Counting the bound states of the well e^(−r) − r²e^(−4r)

In the continuum in three dimensions, H = −∇² + V(r) (ħ = 1, mass ½), with V(r) = −150(e^(−r) − r²e^(−4r)). For E = 0, −10 and −30, limit the number N(ℓ) of levels below E with angular momentum ℓ, and the total Σ(2ℓ + 1)N(ℓ).

Limits and their constants are rounded outwards to the digits shown (lower ones down, upper ones up), before being turned into whole counts. The tables' limits and the percentages come from the printed numbers.

In t = ln r, N(ℓ) counts the levels of −d²/dt² − q below −λ², where λ = ℓ + ½ and q = r²(E − V). At E = 0, q = 150r²e^(−r) − 150r⁴e^(−4r), which peaks at r ≈ 2.0. As q ≤ 80.43 ≤ 9.5², only ℓ ≤ 8 can count (Hardy). Each nodal interval needs its own share of ∫q₊^p dt, where q₊ = max(q, 0) (Bargmann for p = 1, otherwise Glaser–Martin–Grosse–Thirring):
∫q₊ dt = 9375/64 ≈ 146.48, times 1/2, gives N ≤ 73.25/λ
∫q₊² dt ≈ 8098.7, times 3/16, gives N ≤ 1519/λ³
∫q₊⁴ dt ≈ 3.6449×10⁷, times 945/8192, gives N ≤ 4205000/λ⁷
∫√q₊ dt ≈ 24.206, times 2/π, gives N ≤ 15.42, as V is monotonic (Calogero–Cohn)
Solvable wells in t, with y ∝ r^b, give both limits. Morse's c + A(2y − y²) has ⌈(√A − √(λ² − c))/|b| − ½⌉ levels. Pöschl and Teller's c + Ay/(1 + y)² has ⌈(√(A + b²/4) − 2√(λ² − c))/b − ½⌉ levels. A negative count means none. Interval arithmetic proves:
(a) Aimed at ℓ = 6, y = (r/1.9)^(3/4) allows q ≥ −345.32 + 1680y/(1 + y)², so N ≥ ⌈54.152 − 8√(λ² + 345.32)/3⌉.
(b) Aimed at ℓ = 0, y = r/2.4 allows q ≥ −9.24 + 80(2y − y²), so N ≥ ⌈8.444 − √(λ² + 9.24)⌉.
(c) Aimed at ℓ = 6, y = (r/1.9)^(5/2) allows q ≤ 14.33 + 288y/(1 + y)², so N ≤ ⌈6.307 − 4√(λ² − 14.33)/5⌉ for λ² > 14.33.
(d) Aimed at ℓ = 0, y = (r/1.7)² allows q ≤ 0.07 + 372y/(1 + y)², so N ≤ ⌈9.157 − √(λ² − 0.07)⌉.
The table has the three integral limits that depend on λ, which are to be rounded down, and the lettered ones, which are to be rounded up. Then come the range that all the limits prove, Calogero and Cohn's included, and the true N from a validated node count.
ℓ | p=1 | p=2 | p=4 | (a) | (b) | (c) | (d) | proved | N
0 | 146.5 | 12200 | 539000000 | 4.57 | 5.36 | none | 8.74 | 6–9 | 7
1 | 48.9 | 451 | 247000 | 4.43 | 5.05 | none | 7.69 | 6–8 | 7
2 | 29.3 | 97.3 | 6890 | 4.15 | 4.50 | none | 6.68 | 5–7 | 6
3 | 20.93 | 35.5 | 654 | 3.72 | 3.80 | none | 5.67 | 4–6 | 5
4 | 16.3 | 16.7 | 113 | 3.16 | 3.01 | 4.37 | 4.67 | 4–5 | 4
5 | 13.4 | 9.13 | 27.7 | 2.47 | 2.15 | 3.12 | 3.67 | 3–4 | 3
6 | 11.3 | 5.54 | 8.58 | 1.65 | 1.26 | 2.08 | 2.67 | 2–3 | 2
7 | 9.77 | 3.61 | 3.16 | 0.71 | 0.35 | 1.13 | 1.67 | 1–2 | 1
8 | 8.62 | 2.48 | 1.32 | −0.35 | −0.59 | 0.22 | 0.67 | 0–1 | 0
The total, 203, is bracketed by 6 + 18 + 25 + 28 + 36 + 33 + 26 + 15 = 187 and 9 + 24 + 35 + 42 + 45 + 44 + 39 + 30 + 17 = 285. For ℓ ≤ 8, Bargmann alone allows 1276, and all the integrals 601. Numerically, as λ rises from ½, N drops at λ ≈ 1.773, 2.994, 4.149, 5.262, 6.347, 7.413 and 8.461. These have Σλ ≈ 36.399 and Σλ³ ≈ 1518.3, which are 50% and 99.95% of their Lieb–Thirring limits, 73.25 and 1519.

At E = −10, q = 10r²(−1 + 15e^(−r) − 15r²e^(−4r)), which peaks at r ≈ 1.5 and vanishes at 2.71. As q ≤ 50.97 ≤ 7.5², only ℓ ≤ 6 can count. The integrals are about 72.756, 2568.1, 4668300 and 15.058, so N ≤ 36.38/λ, 481.6/λ³, 538600/λ⁷ and 9.59.
(a) Aimed at ℓ = 4, y = (r/1.5)^(5/4) allows q ≥ −5.8 + 56(2y − y²), so N ≥ ⌈5.486 − 4√(λ² + 5.8)/5⌉.
(b) Aimed at ℓ = 0, y = (r/1.5)^(3/2) allows q ≥ −0.54 + 51(2y − y²), so N ≥ ⌈4.260 − 2√(λ² + 0.54)/3⌉.
(c) Aimed at ℓ = 4, y = (r/1.3)³ allows q ≤ 9.47 + 188y/(1 + y)², so N ≤ ⌈4.098 − 2√(λ² − 9.47)/3⌉ for λ² > 9.47.
(d) Aimed at ℓ = 0, y = (r/1.3)² allows q ≤ 0.03 + 212y/(1 + y)², so N ≤ ⌈6.798 − √(λ² − 0.03)⌉.
ℓ | p=1 | p=2 | p=4 | (a) | (b) | (c) | (d) | proved | N
0 | 72.8 | 3860 | 69000000 | 3.51 | 3.66 | none | 6.33 | 4–7 | 5
1 | 24.3 | 143 | 31600 | 3.21 | 3.14 | none | 5.31 | 4–6 | 4
2 | 14.6 | 30.9 | 883 | 2.70 | 2.52 | none | 4.31 | 3–5 | 3
3 | 10.4 | 11.3 | 83.8 | 2.08 | 1.87 | 2.99 | 3.31 | 3 | 3
4 | 8.09 | 5.29 | 14.5 | 1.40 | 1.22 | 1.91 | 2.31 | 2 | 2
5 | 6.62 | 2.90 | 3.54 | 0.68 | 0.56 | 1.06 | 1.31 | 1–2 | 1
6 | 5.60 | 1.76 | 1.10 | −0.06 | −0.11 | 0.29 | 0.31 | 0–1 | 0
The total, 82, is bracketed by 4 + 12 + 15 + 21 + 18 + 11 = 81 and 7 + 18 + 25 + 21 + 18 + 22 + 13 = 124.

At E = −30, q = 30r²(−1 + 5e^(−r) − 5r²e^(−4r)), which peaks at r ≈ 0.95 and vanishes at 1.59. As q ≤ 22.55 ≤ 5.5², only ℓ ≤ 4 can count. The integrals are about 29.766, 461.70, 163670 and 9.3711, so N ≤ 14.89/λ, 86.57/λ³, 18890/λ⁷ and 5.97.
(a) Aimed at ℓ = 3, y = (r/0.95)^(5/4) allows q ≥ −5.59 + 28(2y − y²), so N ≥ ⌈3.733 − 4√(λ² + 5.59)/5⌉.
(b) Aimed at ℓ = 0, y = (r/0.95)^(3/2) allows q ≥ −0.63 + 23(2y − y²), so N ≥ ⌈2.697 − 2√(λ² + 0.63)/3⌉.
(c) Aimed at ℓ = 3, y = (r/0.88)⁴ allows q ≤ 8.53 + 64y/(1 + y)², so N ≤ ⌈1.562 − √(λ² − 8.53)/2⌉ for λ² > 8.53.
(d) Aimed at ℓ = 0, y = (r/0.69)^(5/2) allows q ≤ 0.15 + 120y/(1 + y)², so N ≤ ⌈3.911 − 4√(λ² − 0.15)/5⌉.
ℓ | p=1 | p=2 | p=4 | (a) | (b) | (c) | (d) | proved | N
0 | 29.8 | 693 | 2420000 | 1.79 | 2.07 | none | 3.66 | 3–4 | 3
1 | 9.93 | 25.7 | 1110 | 1.49 | 1.56 | none | 2.76 | 2–3 | 2
2 | 5.96 | 5.55 | 30.95 | 0.98 | 0.94 | none | 1.94 | 1–2 | 2
3 | 4.26 | 2.02 | 2.94 | 0.35 | 0.30 | 0.60 | 1.13 | 1 | 1
4 | 3.31 | 0.96 | 0.51 | −0.34 | −0.35 | −0.14 | 0.33 | 0 | 0
The total, 26, is bracketed by 3 + 6 + 5 + 7 = 21 and 4 + 9 + 10 + 7 = 30.